A quantum dot of 13 unit cubes in three layers

Layer 1:
· A · ·
· B · ·
C · · ·

Layer 2:
· D · ·
E F G H
I J · K

Layer 3:
· L · ·
· · · ·
· M · ·

Layers are stacked along z, with x to the right and y up the page. Bound the lowest eigenvalue λ of the continuum −∇² in the union of A to M, with ψ = 0 on its surface. Is the seven-point finite-difference eigenvalue a bound here?

Bounds are rounded outwards (lower ones down, upper ones up). Gaps come from the printed bounds.

Enlarging the dot lowers λ, so the enclosing 4×3×3 box gives λ ≥ π²(1/16 + 1/9 + 1/9) ≥ 2.810. The ball of the same volume 13, with a radius just under 1.4587, lies lower too (Faber–Krahn), so λ ≥ π²/1.4587² ≥ 4.638. Along a wall-to-wall chord of length ℓ, the kinetic energy is at least π²/ℓ² per unit probability. Summed over the axis-parallel chords through a point, 1/ℓ² is 1/16 + 1/9 + 1/4 = 61/144 in F; 1/9 + 1/4 + 1/4 = 11/18 in J; 1/4 + 1/4 + 1/4 = 3/4 in I; 1/9 + 1/9 + 1 = 11/9 in D; 1/16 + 1/4 + 1 = 21/16 in E and H; 1/9 + 1/4 + 1 = 49/36 in A; and no less in B, C, G, K, L and M. So λ ≥ 61π²/144 ≥ 4.180.

A plane section, which costs at least its own lowest level (certified separately), can replace two of the chords. Each cube then pays for its section and for the chord normal to it.

normal | sections and their lower bounds | a cheapest cube | λ ≥
x | ABDFJLM 4.45; CEI 9.58; HK 12.33; G 19.73 | F: 4.45 + π²/16 | 5.06
y | BEFGH 8.03; CIJM 8.58; ADL 10.96; K 19.73 | F: 8.03 + π²/9 | 9.12
z | DEFGHIJK 4.30; AB 12.33; C, L, M 19.73 | D: 4.30 + π²/9 | 5.39

The inscribed 1×2×2 box ABDF gives λ ≤ 3π²/2 ≤ 14.81. A better trial state mixes the normalized ground states of four boxes, each extended by zero: u₁ on ABDF (1×2×2, level 14.81), u₂ on EFIJ (2×2×1, level 14.81), u₃ on EFGH (4×1×1, level 20.36) and u₄ on CI (1×1×2, level 22.21). Where they overlap, (∫uᵢuⱼ, ∫∇uᵢ·∇uⱼ) is (0.114, 0.283) for u₁u₂; (0.208, 1.16) for u₁u₃; (0.360, 4.67) for u₂u₃; (0.216, 1.61) for u₂u₄. These are rounded to the safe side, and ψ = 10u₁ + 9u₂ + 2u₃ + u₄ has ∫ψ² ≥ 231.688 and ∫|∇ψ|² ≤ 3078.7, so λ ≤ 13.29.

Hersch's method gives each shared face its own number p, and adds p∫ψ² over that face to the energy on one side and −p∫ψ² on the other, which changes nothing in total. Each cube then separates into intervals with these Robin coefficients at their ends (∞ at walls), and λ is at least the lowest cube's level. The table gives each interval's two coefficients and its ground state, with rounded constants and coordinates measured within the cube, and adds up the exact levels, each rounded down.

cube | x ends: ground state | y | z | level ≥
A | (∞, ∞): sin(πx) | (−1.3, ∞): sinh(0.978(1−y)) | (∞, −0.5): sin(1.17z) | 9.86 − 0.96 + 1.35 = 10.25
B | (∞, ∞): sin(πx) | (∞, 1.3): sin(2.12y) | (∞, −2.1): sinh(2.03z) | 9.86 + 4.49 − 4.12 = 10.23
C | (∞, ∞): sin(πx) | (∞, ∞): sin(πy) | (∞, −3.1): sinh(3.09z) | 9.86 + 9.86 − 9.54 = 10.18
D | (∞, ∞): sin(πx) | (−1.5, ∞): sinh(1.29(1−y)) | (0.5, 3.1): sin(1.46(1−z) + 0.44) | 9.86 − 1.66 + 2.13 = 10.33
E | (∞, −1.5): sinh(1.29x) | (−0.2, ∞): sin(1.43(1−y)) | (∞, ∞): sin(πz) | −1.66 + 2.05 + 9.86 = 10.25
F | (1.5, 3): sin(1.75(1−x) + 0.53) | (0.7, 1.5): cos(1.33y − 0.48) | (2.1, ∞): sin(2.31(1−z)) | 3.06 + 1.76 + 5.33 = 10.15
G | (−3, 2.4): cosh(3.00(1−x) + 1.1) | (∞, ∞): sin(πy) | (∞, ∞): sin(πz) | −9.01 + 9.86 + 9.86 = 10.71
H | (−2.4, ∞): sinh(2.36(1−x)) | (3.1, ∞): sin(2.47(1−y)) | (∞, ∞): sin(πz) | −5.56 + 6.09 + 9.86 = 10.39
I | (∞, −0.5): sin(1.17x) | (∞, 0.2): sin(1.69y) | (3.1, ∞): sin(2.47(1−z)) | 1.35 + 2.85 + 6.09 = 10.29
J | (0.5, ∞): sin(1.84(1−x)) | (∞, −0.7): sin(0.921y) | (∞, 3.1): sin(2.47z) | 3.37 + 0.84 + 6.09 = 10.30
K | (∞, ∞): sin(πx) | (∞, −3.1): sinh(3.09y) | (∞, ∞): sin(πz) | 9.86 − 9.54 + 9.86 = 10.18
L | (∞, ∞): sin(πx) | (∞, ∞): sin(πy) | (−3.1, ∞): sinh(3.09(1−z)) | 9.86 + 9.86 − 9.54 = 10.18
M | (∞, ∞): sin(πx) | (∞, ∞): sin(πy) | (−3.1, ∞): sinh(3.09(1−z)) | 9.86 + 9.86 − 9.54 = 10.18

Hence λ ≥ 10.15, set by F, which beats the planes' 9.12. Subdividing tightens this. Each row below uses the optimal p on its grid for the lower bound, and Rayleigh–Ritz with piecewise triquadratic functions for the upper one. Graded parts grow as 1:3:5 from both ends.

parts per side | numbers p | functions | lower | upper | gap/upper | time
1 | 14 | 29 | 10.24 | 12.15 | 16% | 10 ms
2 equal | 212 | 483 | 10.72 | 11.90 | 9.9% | 40 ms
4 equal | 2096 | 5159 | 11.19 | 11.77 | 4.9% | 0.4 s
4 graded | 2096 | 5159 | 11.34 | 11.73 | 3.3% | 0.5 s
6 graded | 7524 | 19019 | 11.50 | 11.70 | 1.7% | 3.1 s

On a box, the seven-point Laplacian always underestimates λ. On this region it gives, in floating point:

spacing | inner points | eigenvalue | verdict
1/2 | 29 | 11.55 | inside the enclosure
1/3 | 164 | 11.97 | too high
1/4 | 483 | 12.00 | too high
1/6 | 1985 | 11.95 | too high
1/8 | 5159 | 11.89 | too high

So it is not a lower bound here.